Ground-state bootstrap of coupled anharmonic modes

On the whole of ℝ³, with ħ = 1, H = ½(p_x² + p_y² + p_z²) + V and
  V = 0.25x⁴ + 2y² + 0.1y⁴ − 0.5z² + 0.5z⁴ + x²y − 0.25xyz.
Bound the ground energy E₀ on both sides.

Bounds, including derived ones, are rounded outwards (lower ones down, upper ones up). Widths and growth factors come from the printed numbers, and keep two significant digits.

The ground state is invariant under (x, z) → (−x, −z). The partial derivatives of V are
  V_x = x³ + 2xy − 0.25yz
  V_y = 0.4y³ + x² − 0.25xz + 4y
  V_z = 2z³ − 0.25xy − z
Stationarity, ⟨[H, O]⟩ = 0, gives
  O = xp_x: ⟨p_x²⟩ = ⟨x⁴⟩ + 2⟨x²y⟩ − 0.25⟨xyz⟩
  O = yp_y: ⟨p_y²⟩ = 0.4⟨y⁴⟩ + ⟨x²y⟩ − 0.25⟨xyz⟩ + 4⟨y²⟩
  O = zp_z: ⟨p_z²⟩ = 2⟨z⁴⟩ − 0.25⟨xyz⟩ − ⟨z²⟩
  O = p_y: 0.4⟨y³⟩ + ⟨x²⟩ − 0.25⟨xz⟩ + 4⟨y⟩ = 0
  O = xp_z − zp_x: −⟨x³z⟩ + 2⟨xz³⟩ − 0.25⟨x²y⟩ − 2⟨xyz⟩ + 0.25⟨yz²⟩ − ⟨xz⟩ = 0
So E₀ = ⟨ε⟩, with ε = 0.75x⁴ + 0.3y⁴ + 1.5z⁴ + 2.5x²y − 0.625xyz + 4y² − z².

Every state has ⟨O†O⟩ ≥ 0, and the ground state also has ⟨O†[H, O]⟩ ≥ 0, as O cannot lower its energy. For O = ∂_x + W, with a polynomial W, these are ⟨P⟩ ≥ 0 and ⟨N⟩ ≥ 0, where
  P = xV_x + W² − W_x, N = ½V_xx − 2WV_x + 0.5|∇W|², and likewise in the other variables.

From below:
  O = ∂_x + 0.6x − 0.1yz: P₁ = x⁴ + 0.01y²z² + 2x²y − 0.37xyz + 0.36x² − 0.6
  O = ∂_y + 2y + 0.5x² − 0.1xz: P₂ = 0.25x⁴ − 0.1x³z + 0.01x²z² + 0.4y⁴ + 3x²y − 0.65xyz + 8y² − 2
  O = ∂_z + 0.7z − 0.1xy: P₃ = 0.01x²y² + 2z⁴ − 0.39xyz − 0.51z² − 0.7
  ε − 0.5P₁ − 0.5P₂ − 0.5P₃ = 0.125x⁴ + 0.05x³z − 0.005x²y² − 0.005x²z² + 0.1y⁴ − 0.005y²z² + 0.5z⁴ + 0.08xyz − 0.18x² − 0.745z² + 1.65
This equals 1.22 + vᵀGv, where the positive pivots of G's Gaussian elimination show that it is a sum of squares:
  v = (z², y², xz, x², y, 1), G = [0.5, −0.0025, 0, −0.03, 0, −0.3725; −0.0025, 0.1, 0, −0.0025, 0, −0.03; 0, 0, 0.055, 0.025, 0.04, 0; −0.03, −0.0025, 0.025, 0.125, 0, −0.09; 0, 0, 0.04, 0, 0.06, 0; −0.3725, −0.03, 0, −0.09, 0, 0.43], pivots ≈ 0.50, 0.10, 0.055, 0.11, 0.028, 0.016
Hence E₀ ≥ 1.22.

From above:
  O = ∂_x + 2.2x: N₄ = −4.4x⁴ − 8.8x²y + 1.1xyz + 1.5x² + y + 2.42
  O = ∂_y + 2.2y: N₅ = −1.76y⁴ − 4.4x²y + 1.1xyz − 17y² + 4.42
  O = ∂_z + 2.4z: N₆ = −9.6z⁴ + 1.2xyz + 7.8z² + 2.38
  −ε − 0.21N₄ − 0.24N₅ − 0.18N₆ − 0.07V_y = 0.174x⁴ + 0.1224y⁴ + 0.228z⁴ + 0.404x²y − 0.086xyz − 0.028y³ − 0.385x² + 0.0175xz + 0.08y² − 0.404z² − 0.49y − 1.9974
This equals −2.55 + vᵀGv:
  v = (z², y², xz, x², y, 1), G = [0.228, 0, 0, −0.0203, 0, −0.202; 0, 0.1224, 0, 0, −0.014, −0.103; 0, 0, 0.0406, 0, −0.043, 0.00875; −0.0203, 0, 0, 0.174, 0.202, −0.1925; 0, −0.014, −0.043, 0.202, 0.286, −0.245; −0.202, −0.103, 0.00875, −0.1925, −0.245, 0.5526], pivots ≈ 0.23, 0.12, 0.041, 0.17, 0.0019, 0.028
Hence E₀ ≤ 2.55.

Give weight 1 to x, y and z and weight 2 to each momentum. Both conditions, for all O up to a total weight, and stationarity, for products of two such O, form a semidefinite program in the moments. Its least and greatest ⟨H⟩ bound E₀, and its duals are checked exactly. The width between the bounds is relative to the zero-point energy, E₀ − min V ≈ 1.84.

constraints | free moments | lower | upper | width | seconds
⟨V⟩ with position moments only | 18 | −0.1256 | none | — | 0.03
weight 2, without ⟨O†[H, O]⟩ ≥ 0 | 16 | 1.31 | none | — | 0.04
weight 2 (13 operators) | 24 | 1.31 | 2.36 | 0.57 | 0.06
weight 3 (32 operators) | 68 | 1.7106 | 1.780 | 0.038 | 0.3
weight 4 (71 operators) | 135 | 1.716562 | 1.7183 | 9.4×10⁻⁴ | 4
weight 5 (140 operators) | 274 | 1.71659631 | 1.7166015 | 2.8×10⁻⁶ | 75

Trial states give E₀ ≤ 1.742 (Hartree product) and E₀ ≤ 1.71659646 (24 oscillator states a variable). The bootstrap's upper bound passes the first at weight 4.

With constraints left out at weight 3, each bound's distance from the opposite end of the best interval, [1.71659631, 1.71659646], grows by the factor in brackets:

restriction | lower | upper
momenta appear in no product | 1.704 (×2.1) | 2.24 (×8.3)
⟨O†O⟩ only without momenta | 0.49 (×200) | 2.12 (×6.4)
⟨O†[H, O]⟩ ≥ 0 only to weight 2, stationarity kept | 1.31 (×68) | 2.36 (×10)
⟨O†O⟩ only to weight 2 | 1.32 (×66) | 2.22 (×7.9)
no O of weight 3 acts on x | 1.58 (×23) | 2.10 (×6.0)

The same constraints bound other means. The further columns are uncertified.

mean of | certified at weight 3 | a loose optimum at weight 2, without ⟨O†[H, O]⟩ ≥ 0 | Hartree product state
y | [−0.1291, −0.1200] | −0.19 | −0.11
x² | [0.515, 0.549] | 0.7884 | 0.49
y² | [0.2652, 0.2690] | 0.28 | 0.25
z² | [0.412, 0.483] | 0.74 | 0.45
x²y² | [0.157, 0.176] | 0.22 | 0.12
y²z² | [0.108, 0.138] | 0.21 | 0.11
xz | [−0.046, 0.011] | −0.040 | 0 within 10⁻⁴
x⁴ | [0.749, 0.793] | 0.6279 | 0.64
p_x² | [0.510, 0.532] | 0.32 | 0.53

The loose optimum has ⟨x⁴⟩/⟨x²⟩² = 1.01, while the true ratio is in [2.48, 2.99]. O = x − 0.16z − 0.18xy + 0.04yz − 0.06x³ has zero mean, ⟨O[H, O]⟩ ≤ 0.4644 and ⟨O²⟩ ≥ 0.4887, so E₁ − E₀ ≤ 0.951 (diagonalization gives 0.911). The variance of y is at least 0.248, so the dipole sum rule makes its polarizability at least 4 × 0.248² ≥ 0.246.